A local energy with a node for a quartic-plus-octic potential on the line

(a) A particle on the line has H = −d²/dx² + V with V = x⁸ − x⁴/2 (ħ²/2m = 1). E₀ < E₁ < … are its levels among even states. Bound the excited level E₁.
(b) As in (a), with V = x⁸ − 2x⁴.
(c) As in (a), with V = x⁸ − 9x⁴.

Bounds are rounded outwards (lower ones down, upper ones up). Gaps and percentages come from the rounded numbers as printed.

(a) By symmetry all formulas are written for x > 0.

Let ξ = P exp(−∫W dx) have one node in x > 0. States that vanish at ξ's node form a subspace of codimension one, on which Barta's argument works on each side, so E₁ ≥ inf U with U = Hξ/ξ = V + W′ − W² + (2WP′ − P″)/P. W is chosen to cancel the pole, and primes mean d/dx.

Take P = x² − 1/4 and W = 2x. Then
  2WP′ − P″ = 8x² − 2 = 8(x² − 1/4)
  V + W′ − W² = x⁸ − x⁴/2 − 4x² + 2
  U = x⁸ − x⁴/2 − 4x² + 10
  U − 32/5 = x⁸ − x⁴/2 − 4x² + 18/5 = x²(x² − 1)²(x² + 2) + (5/2)(x² − 6/5)² ≥ 0
so E₁ ≥ 32/5 = 6.4.

Upper bound. The eigenvalues of H on any two-dimensional subspace, its Ritz values, lie above E₀ and E₁ in turn. Take φ = e^(−3x²/2) and the orthogonal χ = (x² − 1/6)φ. Matrix elements are taken as (g, Hh) = ∫(g′h′ + Vgh). Averaging over the normalized φ², ⟨xⁿ⁺²⟩/⟨xⁿ⟩ = (n + 1)/6, so ⟨x²⟩ = 1/6, ⟨x⁴⟩ = 1/12, ⟨x⁶⟩ = 5/72, ⟨x⁸⟩ = 35/432, ⟨x¹⁰⟩ = 35/288 and ⟨x¹²⟩ = 385/1728. Then
  (φ, Hφ) = ⟨x⁸ − x⁴/2 + 9x²⟩ = 35/432 − 1/24 + 3/2 = 665/432
  (φ, Hχ) = ⟨x¹⁰ − x⁸/6 − x⁶/2 + 109x⁴/12 − 15x²/2⟩ = 35/288 − 35/2592 − 5/144 + 109/144 − 5/4 = −34/81
  (χ, Hχ) = ⟨x¹² − x¹⁰/3 − 17x⁸/36 + 55x⁶/6 − 1081x⁴/72 + 25x²/4⟩ = 385/1728 − 35/864 − 595/15552 + 275/432 − 1081/864 + 25/24 = 4441/7776
  ‖χ‖² = ⟨x⁴ − x²/3 + 1/36⟩ = 1/12 − 1/18 + 1/36 = 1/18
The Ritz values solve (E − 665/432)(E − 4441/432) = 2312/729, so E₀ ≤ 851/144 − √((118/27)² + 2312/729) < 1.20 and E₁ ≤ 851/144 + √((118/27)² + 2312/729) < 10.63.

So 6.40 ≤ E₁ ≤ 10.63, a gap of 49% of the spacing E₁ − E₀ (8.65). Numerically (uncertified) E₁ ≈ 9.771. On the same scale the lower bound misses it by 39%, and the upper by 9.9%.

(b) Take P = x² − 1/4 and W = 2x. Then
  2WP′ − P″ = 8x² − 2 = 8(x² − 1/4)
  V + W′ − W² = x⁸ − 2x⁴ − 4x² + 2
  U = x⁸ − 2x⁴ − 4x² + 10
  U − 38/9 = x⁸ − 2x⁴ − 4x² + 52/9 = (x⁴ − 17/10)² + (7/5)(x² − 10/7)² + 193/6300 ≥ 0
so E₁ ≥ 38/9 > 4.22.

Take P = x² − 1/3 and W = x³ + 7x/6. Then
  2WP′ − P″ = 4x⁴ + 14x²/3 − 2 = (4x² + 6)(x² − 1/3)
  V + W′ − W² = x⁸ − x⁶ − 13x⁴/3 + 59x²/36 + 7/6
  U = x⁸ − x⁶ − 13x⁴/3 + 203x²/36 + 43/6
  U − 43/6 = x⁸ − x⁶ − 13x⁴/3 + 203x²/36 = x⁴(x² − 3/2)² + 2x²(x² − 79/48)² + 85x²/384 ≥ 0
so E₁ ≥ 43/6 > 7.16.

Upper bound. Take φ = e^(−3x²/2) and the orthogonal χ = (x² − 1/6)φ. Averaging over the normalized φ², ⟨xⁿ⁺²⟩/⟨xⁿ⟩ = (n + 1)/6, so ⟨x²⟩ = 1/6, ⟨x⁴⟩ = 1/12, ⟨x⁶⟩ = 5/72, ⟨x⁸⟩ = 35/432, ⟨x¹⁰⟩ = 35/288 and ⟨x¹²⟩ = 385/1728. Then
  (φ, Hφ) = ⟨x⁸ − 2x⁴ + 9x²⟩ = 35/432 − 1/6 + 3/2 = 611/432
  (φ, Hχ) = ⟨x¹⁰ − x⁸/6 − 2x⁶ + 28x⁴/3 − 15x²/2⟩ = 35/288 − 35/2592 − 5/36 + 7/9 − 5/4 = −163/324
  (χ, Hχ) = ⟨x¹² − x¹⁰/3 − 71x⁸/36 + 29x⁶/3 − 271x⁴/18 + 25x²/4⟩ = 385/1728 − 35/864 − 2485/15552 + 145/216 − 271/216 + 25/24 = 3739/7776
  ‖χ‖² = ⟨x⁴ − x²/3 + 1/36⟩ = 1/12 − 1/18 + 1/36 = 1/18
The Ritz values solve (E − 611/432)(E − 3739/432) = 26569/5832, so E₀ ≤ 725/144 − √((391/108)² + 26569/5832) < 0.84 and E₁ ≤ 725/144 + √((391/108)² + 26569/5832) < 9.24.

So 7.16 ≤ E₁ ≤ 9.24, a gap of 28% of the spacing E₁ − E₀ (7.47). Numerically (uncertified) E₁ ≈ 8.211. On the same scale the lower bounds 4.22 and 7.16 miss it by 53% and 14%, and the upper by 14%.

(c) Take P = x² − 3/2 and W = 7x³/4 − 55x/24. Then
  2WP′ − P″ = 7x⁴ − 55x²/6 − 2 = (7x² + 4/3)(x² − 3/2)
  V + W′ − W² = x⁸ − 49x⁶/16 − 47x⁴/48 − x²/576 − 55/24
  U = x⁸ − 49x⁶/16 − 47x⁴/48 + 4031x²/576 − 23/24
  U + 23/24 = x⁸ − 49x⁶/16 − 47x⁴/48 + 4031x²/576 = x⁴(x² − 2)² + (15/16)x²(x² − 239/90)² + 209x²/540 ≥ 0
so E₁ ≥ −23/24 > −1.0.

Upper bound. Take φ = e^(−x²) and the orthogonal χ = (x² − 1/4)φ. Averaging over the normalized φ², ⟨xⁿ⁺²⟩/⟨xⁿ⟩ = (n + 1)/4, so ⟨x²⟩ = 1/4, ⟨x⁴⟩ = 3/16, ⟨x⁶⟩ = 15/64, ⟨x⁸⟩ = 105/256, ⟨x¹⁰⟩ = 945/1024 and ⟨x¹²⟩ = 10395/4096. Then
  (φ, Hφ) = ⟨x⁸ − 9x⁴ + 4x²⟩ = 105/256 − 27/16 + 1 = −71/256
  (φ, Hχ) = ⟨x¹⁰ − x⁸/4 − 9x⁶ + 25x⁴/4 − 5x²⟩ = 945/1024 − 105/1024 − 135/64 + 75/64 − 5/4 = −175/128
  (χ, Hχ) = ⟨x¹² − x¹⁰/2 − 143x⁸/16 + 17x⁶/2 − 169x⁴/16 + 25x²/4⟩ = 10395/4096 − 945/2048 − 15015/4096 + 255/128 − 507/256 + 25/16 = −31/2048
  ‖χ‖² = ⟨x⁴ − x²/2 + 1/16⟩ = 3/16 − 1/8 + 1/16 = 1/8
The Ritz values solve (E + 71/256)(E + 31/256) = 30625/2048, so E₀ ≤ −51/256 − √((5/64)² + 30625/2048) < −4.0 and E₁ ≤ −51/256 + √((5/64)² + 30625/2048) < 3.7.

So −1.0 ≤ E₁ ≤ 3.7, a gap of 45% of the spacing E₁ − E₀ (10.5). Numerically (uncertified) E₁ ≈ 1.06. On the same scale the lower bound misses it by 20%, and the upper by 25%.